Ground-space overlaps and the gap of a qubit chain with a deformed, magnetized cluster state

On an infinite chain with the states |0⟩, |1⟩, Ω has amplitudes ⋯A(s₁)A(s₂)⋯, where
A(0) = [[0,0], [1,1]]
A(1) = [[2,−4], [0,0]]
In H = Σhᵢ, each h projects 3 adjacent sites on the kernel of their density matrix in Ω. Bound the bulk gap Δ.

All bounds are rounded outwards (lower ones down, upper ones up). Percentages come from the printed bounds.

The entries of A(s₁)A(s₂)A(s₃) give the 3-site states that occur in Ω:
(1,1): −4|100⟩ − 8|101⟩ − 8|110⟩ + 8|111⟩
(1,2): −4|100⟩ + 16|101⟩ − 8|110⟩ − 16|111⟩
(2,1): |000⟩ + 2|001⟩ − 4|010⟩ + 4|011⟩
(2,2): |000⟩ − 4|001⟩ − 4|010⟩ − 8|011⟩
They span 4 of 8 dimensions. Products of length 2 span all 2×2 matrices and 3 sites have exactly 4 zero-energy states. So on any longer stretch those differ only by their end indices, and Ω is the infinite chain's only one.

Lower bounds. Let εₘ be the least nonzero level of m consecutive terms with open ends. Terms more than 2 apart commute, so their products are ≥ 0, and ‖h‖ ≤ 1. Squaring the block and adding its translates, as Knabe did, then gives Δ ≥ (mεₘ − 2²)/(m − 2). Gosset and Mozgunov's weights j(m + 1 − j) on the terms give (275/252)(ε₉ − 123/275) at m = 9. A semidefinite program also finds a γ for which H² − γH splits into positive m-term pieces and positive distant products, so Δ ≥ γ.
m | largest matrix | εₘ ≥ | Knabe | Gosset–Mozgunov | unknowns in the program | γ | seconds
3 | 8 | 0.6218 | none | none | 24 | 0.5017 | 0.03
4 | 16 | 0.5826 | none | none | 112 | 0.504749 | 0.04
5 | 32 | 0.5607 | none | none | 480 | 0.504780 | 0.2
6 | 64 | 0.5468 | none | none | – | not run | 0.02
7 | 128 | 0.5375 | none | none | – | not run | 0.04
8 | 256 | 0.5310 | 0.0413 | none | – | not run | 0.1
9 | 512 | 0.5263 | 0.105 | 0.0862 | – | not run | 0.9

The transfer map E(X) = ΣA(s)XA(s)ᵀ is [[4,−8,−8,16], [0,0,0,0], [0,0,0,0], [1,1,1,1]] on X₁₁,X₁₂,X₂₁,X₂₂. From x²(x² − 5x − 12) = 0 its top eigenvalue is λ = (5 + √73)/2, with left eigenvector L = [[1,−0.7720], [−0.7720,2.772]] and right R = diag(1, 0.1733). The next in modulus is −1.772, so the correlation length is 0.746.

Inner products of n-site ground states are entries of Eⁿ:
E²: [[32,−16,−16,80], [0,0,0,0], [0,0,0,0], [5,−7,−7,17]]
E³: [[208,−176,−176,592], [0,0,0,0], [0,0,0,0], [37,−23,−23,97]]
E⁴: [[1424,−1072,−1072,3920], [0,0,0,0], [0,0,0,0], [245,−199,−199,689]]
E⁵: [[9616,−7472,−7472,26704], [0,0,0,0], [0,0,0,0], [1669,−1271,−1271,4609]]
They fix δ = ‖G_XY G_YZ − G_XYZ‖, where G projects on the zero-energy states of adjacent stretches X, Y, Z. Following Fannes, Nachtergaele and Werner, cover the chain by blocks XY of m terms, s = |X| = |Z| sites apart. Each is at least εₘ(1 − G), and those projectors add up to an operator with gap at least 1 − 2δ. Averaging over the s placements gives Δ ≥ (s/m)εₘ(1 − 2δ):
3+2+3 sites: δ ≤ 0.265, Δ ≥ (3/3)·0.6218·0.47 ≥ 0.292
3+3+3 sites: δ ≤ 0.0691, Δ ≥ (3/4)·0.5826·0.8618 ≥ 0.376
4+3+4 sites: δ ≤ 0.0688, Δ ≥ (4/5)·0.5607·0.8624 ≥ 0.386
4+4+4 sites: δ ≤ 0.0181, Δ ≥ (4/6)·0.5468·0.9638 ≥ 0.351
5+4+5 sites: δ ≤ 0.018, Δ ≥ (5/7)·0.5375·0.964 ≥ 0.370
5+5+5 sites: δ ≤ 0.0047, Δ ≥ (5/8)·0.5310·0.9906 ≥ 0.328
6+5+6 sites: δ ≤ 0.00469, Δ ≥ (6/9)·0.5263·0.99062 ≥ 0.347
Nachtergaele's martingale method instead sorts an excitation by the leftmost site Z at which it leaves the ground space. If YZ has n sites and m terms, X is infinite and δ√n < 1, then Δ ≥ εₘ(1 − δ√n)²/m:
∞+4+1 sites: δ ≤ 0.0189, δ√5 ≤ 0.043, Δ ≥ 0.6218·0.957²/3 ≥ 0.189
∞+5+1 sites: δ ≤ 0.00493, δ√6 ≤ 0.013, Δ ≥ 0.5826·0.987²/4 ≥ 0.141
∞+6+1 sites: δ ≤ 0.00129, δ√7 ≤ 0.004, Δ ≥ 0.5607·0.996²/5 ≥ 0.111
∞+7+1 sites: δ ≤ 0.000338, δ√8 ≤ 0.001, Δ ≥ 0.5468·0.999²/6 ≥ 0.0909
∞+8+1 sites: δ ≤ 0.000089, δ√9 ≤ 0.001, Δ ≥ 0.5375·0.999²/7 ≥ 0.0766
∞+9+1 sites: δ ≤ 0.000024, δ√10 ≤ 0.001, Δ ≥ 0.5310·0.999²/8 ≥ 0.0662
∞+10+1 sites: δ ≤ 0.000007, δ√11 ≤ 0.001, Δ ≥ 0.5263·0.999²/9 ≥ 0.0583

One site has density matrix [[0.324,−0.101], [−0.101,0.676]]. A single mode Σₓe^(ikx)(Oₓ − ⟨O⟩)Ω is orthogonal to Ω, so Δ is at most its energy f/S, where f and S are the Fourier sums over all x of ⟨O₀†HOₓ⟩ and of the connected Cₓ = ⟨O₀†Oₓ⟩. Cₓ and S come from unrounded values. Leaving out each O that repeats a bound:
O | ⟨O⟩ | C₀, C₁, C₂ | f | k | S | Δ ≤
|0⟩⟨0| | 0.324 | 0.219, −0.0574, 0.0150 | 0.190 | π | 0.375 | 0.507
|0⟩⟨1| | −0.101 | 0.665, 0.0493, 0.0338 | 1.51 + 0.259 cos k + 0.0372 cos 2k | π | 0.658 | 1.96
|1⟩⟨0| | −0.101 | 0.314, 0.0493, 0.0338 | 0.604 + 0.235 cos k + 0.0790 cos 2k | π | 0.307 | 1.46
Optimizing a plane wave of one tensor that replaces the A's on 1, 2, 3, 4, 5, 6 sites (4, 8, 16, 32, 64, 128 parameters, 0.1 s) gives Δ ≤ 0.504795, 0.504788, 0.504788, 0.504788, 0.504788, 0.504788 at k = π.

So 0.504780 ≤ Δ ≤ 0.504788, a width of 0.0016% of the upper bound. Overlapping blocks reach 76% of the upper bound, and the martingale method 37%.